Bosons with attraction between neighbours on the fishbone chain at filling 1/2

Each site of the infinite fishbone chain (a backbone of A sites, each with two B sites hanging from it) holds any number of bosons, n = b†b. An A site (1/3 of all) has 2 backbone bonds and 2 side bonds, and a B site has 1 side bond.
H = −Σ_backbone K_ij − 3 Σ_side K_ij − 0.2 Σ_backbone n_i n_j − 0.6 Σ_side n_i n_j + Σ u_i, with K_ij = b_i†b_j + h.c. and u = (5/2)n(n − 1).
Bound e, the lowest energy per site at mean density ⟨n⟩ = 1/2.

Bounds and percentage ranges are rounded outwards (lower ends down, upper ends up). Gaps and other percentages come from the printed numbers.

Anderson's bound writes H as a sum of overlapping cluster Hamiltonians h, each at least its lowest level. A chemical potential handles the density: replacing u by v = u + 4n shifts e by 2. Each h conserves N = Σ n, so small N can be diagonalized (levels at or near the minimum are rounded down, to certified floors). For the tail of large N, h is bounded by a sum of one-site floors, since ±K_ij ≤ n_i + n_j, and 2n_i n_j ≤ n_i² + n_j².
A backbone bond has h = −K₁₂ − 0.2n₁n₂ + (1/8)(v₁ + v₂). On |1, 1⟩, |2, 0⟩ (symmetrized) it is [0.8, −2; −2, 13/8]. For N = 0…6 the lowest levels are 0, −0.5, −0.83, −0.9661, −0.904, −0.64, −0.171. For whole n the floor is 0.2125n² − 0.8125n ≥ 0.7n − 2.65 on each end, so h ≥ 0.7N − 5.3, which is at least −0.4 from N = 7 on.
A side bond, from A to B, has h = −3K₁₂ − 0.6n₁n₂ + (3/8)v₁ + v₂. On |0, 2⟩, |1, 1⟩, |2, 0⟩ it is [13, −3√2, 0; −3√2, 4.9, −3√2; 0, −3√2, 39/8]. For N = 0…4 the lowest levels are 0, −0.5001, −0.096, 1.317, 3.797. For whole n the floor is 0.6375n² − 2.4375n ≥ 3n − 11.55 on A and 2.2n² − 1.5n ≥ 3n − 2.3 on B, so h ≥ 3N − 13.85, which is at least 1.15 from N = 5 on.
So e ≥ −2 + 1/3 × (−0.9661) + 2/3 × (−0.5001) ≥ −2.656.

For the star of bonds around an A site, let h be 0.87u + 3.27n at the centre, plus the mean of 0.13u + 0.53n − K − 0.2n n_centre over its 2 backbone neighbours, plus the mean of 2u + 7.6n − 6K − 1.2n n_centre over its 2 side neighbours. For N = 0…7 the lowest levels are 0, −0.941, −1.298, −1.453, −1.4565, −1.316, −1.036, −0.62, and none is below −0.069 from there to N = 16. For whole n the floor is 1.475n² − 5.905n ≥ 0.9n − 7.71 on the centre, 0.1125n² − 0.3975n ≥ 0.9n − 3.735 on each of 2 tips and 2.2n² − 1.7n ≥ 0.9n − 0.4 on each of 2 tips, so h ≥ 0.9N − 15.98, which is at least −0.68 from N = 17 on. The stars add up to H with u replaced by u + 3.8n, so e ≥ −1.9 + 1/3 × (−1.4565) ≥ −2.386.

Trial states bound e from above. The best Gutzwiller product of one-site states that was found has probabilities P(0), P(1), … ≈ 0.381, 0.466, 0.137, 0.015, 0.001, <0.001, … with |⟨b⟩| = 0.86 on A, and 0.672, 0.301, 0.026, 0.001, <0.001, … with |⟨b⟩| = 0.58 on B. From its unrounded amplitudes, on-site energy 0.4072, neighbours' interaction −0.1536 and hopping −2.5159 give e ≤ −2.262. Products of clusters of 2 and 1 sites, holding 1/2 of the side bonds, give −2.278. Matrix-product states of bond dimension 2, 4, 8 and 12 give −2.325, −2.333, −2.334 and −2.334.

In the table, a cluster's bonds first have equal weights within a class, each with its share of its ends. Then each u, n, K_ij and n_i n_j gets its own weight. The chemical potential is optimized for every entry. Sectors up to the listed N are certified one by one, on symmetric states, which hold the lowest level by Perron–Frobenius. Gaps from the reweighted bounds to −2.334 are relative to T = 2.53, the size of the hopping energy in the matrix-product state.
clusters | sites | N ≤ | states in the largest sector | e ≥ (equal) | e ≥ (reweighted) | gap | seconds
bonds | 2, 2 | 24 | 25 | −2.656 | −2.499 | 6.5% | 0.2
stars | 5 | 18 | 2200 | −2.388 | −2.385 | 2.0% | 0.6
sections 2 sites long | 6 | 21 | 10010 | −2.387 | −2.387 | 2.1% | 1

Once averaged over the lattice's symmetries, a state has the same ⟨n⟩, ⟨u⟩ and ⟨K⟩ throughout each class, and reweighting exploits that. The optimum of the equally weighted stars has these uncertified averages:
part | averages | its best share of the class's u or K
α: 1 A site of degree 4 | ⟨n⟩ = 0.78, ⟨u⟩ = 0.66 | 0.87
β: 2 A sites of degree 1 | ⟨n⟩ = 0.98, ⟨u⟩ = 1.20 | 0.13
γ: 2 B sites of degree 1 | ⟨n⟩ = 0.35, ⟨u⟩ = 0.08 | 1.00
2 backbone bonds α–β | ⟨K⟩ = 1.61 | 1.00
2 side bonds α–γ | ⟨K⟩ = 1.02 | 1.00
After reweighting, ⟨u⟩ = 0.66 on A sites, ⟨u⟩ = 0.09 on B sites, ⟨K⟩ = 1.46 on backbone bonds and ⟨K⟩ = 1.03 on side bonds. Leaving the weights of n or of u unoptimized gives −2.385 or −2.385. With all weights free, also making equivalent sites agree on every P(n) up to n = 4 adds nothing visible. At the reweighted optimum (−2.385) the 5-site cluster has N = 3 and 4 with weights 0.92 and 0.08. Thus −2.385 ≤ e ≤ −2.334, and the Gutzwiller bound is too high by 2.8% to 4.9% of T.

With the hopping scaled by s, using reweighted stars:
s | e ≥ | Gutzwiller e ≤ | its largest |⟨b⟩|
1/4 | −0.567 | −0.518 | 0.70
1/2 | −1.139 | −1.048 | 0.80
3/4 | −1.752 | −1.641 | 0.84
5/4 | −3.028 | −2.897 | 0.88
3/2 | −3.678 | −3.540 | 0.89
2 | −4.990 (limited by the tail) | −4.843 | 0.91
As e is concave in s, the true hopping energy at s = 1 is at least (−4.99 + 2.334)/1 = −2.656 and at most (−2.334 + 1.139)/0.5 = −2.39.